Temple's inequality for hard-core bosons on a Möbius ladder of four rungs

The bonds ⟨ij⟩ are 1–2, 1–5, 1–8, 2–3, 2–6, 3–4, 3–7, 4–5, 4–8, 5–6, 6–7, 7–8. N bosons, at most one to a site, have H = Σ [V nᵢnⱼ − t(bᵢ†bⱼ + bⱼ†bᵢ)]. Enclose the lowest eigenvalue E₀ for
  (a) N = 6; t = 2; V = 3
  (b) N = 6; t = 3; V = 8
  (c) N = 6; t = 3; V = −1 on 1–5, 2–6, 3–7, 4–8 and 6 elsewhere

Bounds on energies and overlaps are rounded outwards (lower ones down, upper ones up). Percentages come from the rounded numbers as printed.

(a) No off-diagonal element is positive, so by Perron–Frobenius some ground state is nonnegative and has every symmetry. Up to the site permutations (1 2 3 4 5 6 7 8) and (1 3)(4 8)(5 7), the amplitudes (with their weights) are ψ₁ on 11111100 (8), ψ₂ on 11111010 (8), ψ₃ on 11110110 (8), ψ₄ on 11101110 (4). The weight w counts the configurations that share an amplitude. H is symmetric for the squared norm Σ wψ², and ⟨H⟩ = Σ wψ(Hψ)/Σ wψ². On the amplitudes, H acts as
  (Hψ)₁ = 21ψ₁ − 4ψ₂ − 4ψ₃
  (Hψ)₂ = −4ψ₁ + 14ψ₂ − 4ψ₃
  (Hψ)₃ = −4ψ₁ − 4ψ₂ + 18ψ₃ − 4ψ₄
  (Hψ)₄ = −8ψ₃ + 21ψ₄

Delete row and column 3. What is left maps (1, 2, 1) to (13, 24, 21), so none of its levels is below the smallest entry-by-entry ratio of the second vector to the first (Barta). By interlacing, the second level of these equations is at least β = 12. Then ⟨(H − E₀)(H − β)⟩ ≥ 0 gives E₀ ≥ ⟨H⟩ − σ²/(β − ⟨H⟩), for a state of variance σ² with ⟨H⟩ < β (Temple), while E₀ ≤ ⟨H⟩.

ψ = (2, 3, 3, 2) has Hψ = (18, 22, 26, 18), and
  ⟨ψ|ψ⟩ = 32 + 72 + 72 + 16 = 192
  ⟨ψ|Hψ⟩ = 288 + 528 + 624 + 144 = 1584
  ⟨Hψ|Hψ⟩ = 2592 + 3872 + 5408 + 1296 = 13168
So ⟨H⟩ = 1584/192 = 33/4 = 8.25 and σ² = 13168/192 − (1584/192)² ≈ 0.5208. In terms of the three sums, Temple's bound is (β⟨ψ|Hψ⟩ − ⟨Hψ|Hψ⟩)/(β⟨ψ|ψ⟩ − ⟨ψ|Hψ⟩), so E₀ ≥ [12·1584 − 13168]/[12·192 − 1584] = 73/9 ≥ 8.1111.

ψ = (9, 15, 13, 8) has Hψ = (77, 122, 106, 64), and
  ⟨ψ|ψ⟩ = 648 + 1800 + 1352 + 256 = 4056
  ⟨ψ|Hψ⟩ = 5544 + 14640 + 11024 + 2048 = 33256
  ⟨Hψ|Hψ⟩ = 47432 + 119072 + 89888 + 16384 = 272776
So ⟨H⟩ = 33256/4056 = 4157/507 ≤ 8.1993 and σ² = 272776/4056 − (33256/4056)² ≈ 0.0254. Then E₀ ≥ [12·33256 − 272776]/[12·4056 − 33256] ≥ 8.1925. This state's squared overlap with the ground state is at least (β − ⟨H⟩)/(β − E₀) (Eckart), and so by the lower bound at least 0.998.

Hence 8.1925 ≤ E₀ ≤ 8.1993, a gap of 0.069% of the trial energy's depth below the best unsymmetrized configuration (at 18). Numerically (uncertified) E₀ ≈ 8.19742, so the lower bound has 72% of the slack.

(b) Now
  (Hψ)₁ = 56ψ₁ − 6ψ₂ − 6ψ₃
  (Hψ)₂ = −6ψ₁ + 42ψ₂ − 6ψ₃
  (Hψ)₃ = −6ψ₁ − 6ψ₂ + 48ψ₃ − 6ψ₄
  (Hψ)₄ = −12ψ₃ + 56ψ₄

Delete row and column 2. What is left maps (2, 5, 4) to (82, 204, 164), so β = 204/5.

ψ = (2, 4, 3, 2) has Hψ = (70, 138, 96, 76), and
  ⟨ψ|ψ⟩ = 32 + 128 + 72 + 16 = 248
  ⟨ψ|Hψ⟩ = 1120 + 4416 + 2304 + 608 = 8448
  ⟨Hψ|Hψ⟩ = 39200 + 152352 + 73728 + 23104 = 288384
So ⟨H⟩ = 8448/248 = 1056/31 ≤ 34.0646 and σ² = 288384/248 − (8448/248)² ≈ 2.4475. Then E₀ ≥ [(204/5)·8448 − 288384]/[(204/5)·248 − 8448] = 2932/87 ≥ 33.7011.

ψ = (8, 16, 13, 7) has Hψ = (274, 546, 438, 236), and
  ⟨ψ|ψ⟩ = 512 + 2048 + 1352 + 196 = 4108
  ⟨ψ|Hψ⟩ = 17536 + 69888 + 45552 + 6608 = 139584
  ⟨Hψ|Hψ⟩ = 600608 + 2384928 + 1534752 + 222784 = 4743072
So ⟨H⟩ = 139584/4108 ≤ 33.9786 and σ² = 4743072/4108 − (139584/4108)² ≈ 0.0502. Then E₀ ≥ [(204/5)·139584 − 4743072]/[(204/5)·4108 − 139584] = 4722/139 ≥ 33.9712. This state's squared overlap with the ground state is at least 0.998.

Hence 33.9712 ≤ E₀ ≤ 33.9786, a gap of 0.053% of the trial energy's depth below the best unsymmetrized configuration (at 48). Numerically E₀ ≈ 33.97527, so the lower bound has 55% of the slack.

(c) Now
  (Hψ)₁ = 28ψ₁ − 6ψ₂ − 6ψ₃
  (Hψ)₂ = −6ψ₁ + 16ψ₂ − 6ψ₃
  (Hψ)₃ = −6ψ₁ − 6ψ₂ + 22ψ₃ − 6ψ₄
  (Hψ)₄ = −12ψ₃ + 21ψ₄

Delete row and column 3. What is left maps (1, 2, 1) to (16, 26, 21), so β = 13.

ψ = (2, 4, 4, 3) has Hψ = (8, 28, 34, 15), and
  ⟨ψ|ψ⟩ = 32 + 128 + 128 + 36 = 324
  ⟨ψ|Hψ⟩ = 128 + 896 + 1088 + 180 = 2292
  ⟨Hψ|Hψ⟩ = 512 + 6272 + 9248 + 900 = 16932
So ⟨H⟩ = 2292/324 = 191/27 ≤ 7.0741 and σ² = 16932/324 − (2292/324)² ≈ 2.2167. Then E₀ ≥ [13·2292 − 16932]/[13·324 − 2292] = 67/10 = 6.7.

ψ = (9, 16, 15, 13) has Hψ = (66, 112, 102, 93), and
  ⟨ψ|ψ⟩ = 648 + 2048 + 1800 + 676 = 5172
  ⟨ψ|Hψ⟩ = 4752 + 14336 + 12240 + 4836 = 36164
  ⟨Hψ|Hψ⟩ = 34848 + 100352 + 83232 + 34596 = 253028
So ⟨H⟩ = 36164/5172 = 9041/1293 ≤ 6.9923 and σ² = 253028/5172 − (36164/5172)² ≈ 0.0309. Then E₀ ≥ [13·36164 − 253028]/[13·5172 − 36164] ≥ 6.9871. This state's squared overlap with the ground state is at least 0.999.

Hence 6.9871 ≤ E₀ ≤ 6.9923, a gap of 0.037% of the trial energy's depth below the best unsymmetrized configuration (at 21). Numerically E₀ ≈ 6.99110, so the lower bound has 77% of the slack.